Proving the ground-state spin of a seven-site cluster with eight bonds as the repulsion varies

The seven sites have one orbital each, and the eight bonds are 1–2–3–4, 6–7, 1–5, 1–6, 1–7 and 3–5. The Hamiltonian is H = −t Σ hᵢⱼ + U Σ nᵢ↑nᵢ↓, where hᵢⱼ = Σσ (c†ᵢσ cⱼσ + h.c.) hops along a bond. Here t = 1, so energies are in units of t.

E(S) is the finite model's lowest energy with six electrons and total spin S. Which spin is lowest at each point of 0.25 ≤ U ≤ 1.5?

Lower bounds are rounded down, intervals where the spin is proved are rounded inwards, and those that contain a crossing outwards. Percentages come from the printed intervals.

The one-electron levels are −2.541, −1.512, −0.228, 0, 1 (twice) and 2.281, so six free electrons close a shell below a gap of 0.228. Values on a grid prove nothing in between, but each E is a minimum of functions linear in U, and so is concave. It therefore lies above the chord through any two lower bounds, between their points, and below the straight line ⟨H(U)⟩ of any one trial state, whose slope is that state's number of doubly occupied sites. The lower bounds below come from verified Cholesky factorizations (the numbers of multiplets are 490 for S = 0 and 588 for S = 1; 0.9 s in all), and the lines from the lowest state at each point, rounded upwards.

U | E(0) ≥ | line above E(0) | E(1) ≥ | line above E(1) | other spins ≥
0.25 | −8.2279 | −8.5528 + 1.3U | −8.0772 | −8.3291 + 1.0081U | −5.6576
0.8 | −7.5605 | −8.4631 + 1.1284U | −7.5494 | −8.2784 + 0.9113U | −5.3167
0.85 | −7.5045 | −8.4506 + 1.1133U | −7.5041 | −8.2712 + 0.9026U | −5.2872
1 | −7.3409 | −8.4092 + 1.0685U | −7.3707 | −8.2472 + 0.8767U | −5.2003
1.5 | −6.8425 | −8.233 + 0.9271U | −6.9536 | −8.1418 + 0.7923U | −4.9361

The lines above E(0) from U = 0.25 and 0.8 meet at U ≈ 0.5227, at a height of −7.8733. The nearest rival chord, under E(1), is at −7.8155 there and clears both ends too, so S = 0 on that whole interval. Between U = 1 and 0.85, the chord under E(0) minus the line −8.2472 + 0.8767U above E(1) goes from 0.0296 to −0.002495, which gives S = 1 from 1 down to 0.862. The points were chosen one at a time, each near the middle of a long stretch that was still open. Using every interval's chords and the lines from its two ends, they decide this much:

point added | proved | share of the range left open
0.25 and 1.5 | S = 0 on (0.25, 0.62); S = 1 on (1.15, 1.5) | 42%
1 | S = 0 on (0.25, 0.76); S = 1 on (0.91, 1.5) | 12%
0.8 | S = 0 on (0.25, 0.846); S = 1 on (0.86, 1.5) | 1.1%
0.85 | S = 0 on (0.25, 0.8508); S = 1 on (0.8528, 1.5) | 0.16%

The singlet and the triplet cross somewhere in 0.8508 ≤ U ≤ 0.8528. At U = 0.85 their lines' slopes are 1.1133 and 0.9026, so raising U favours the triplet.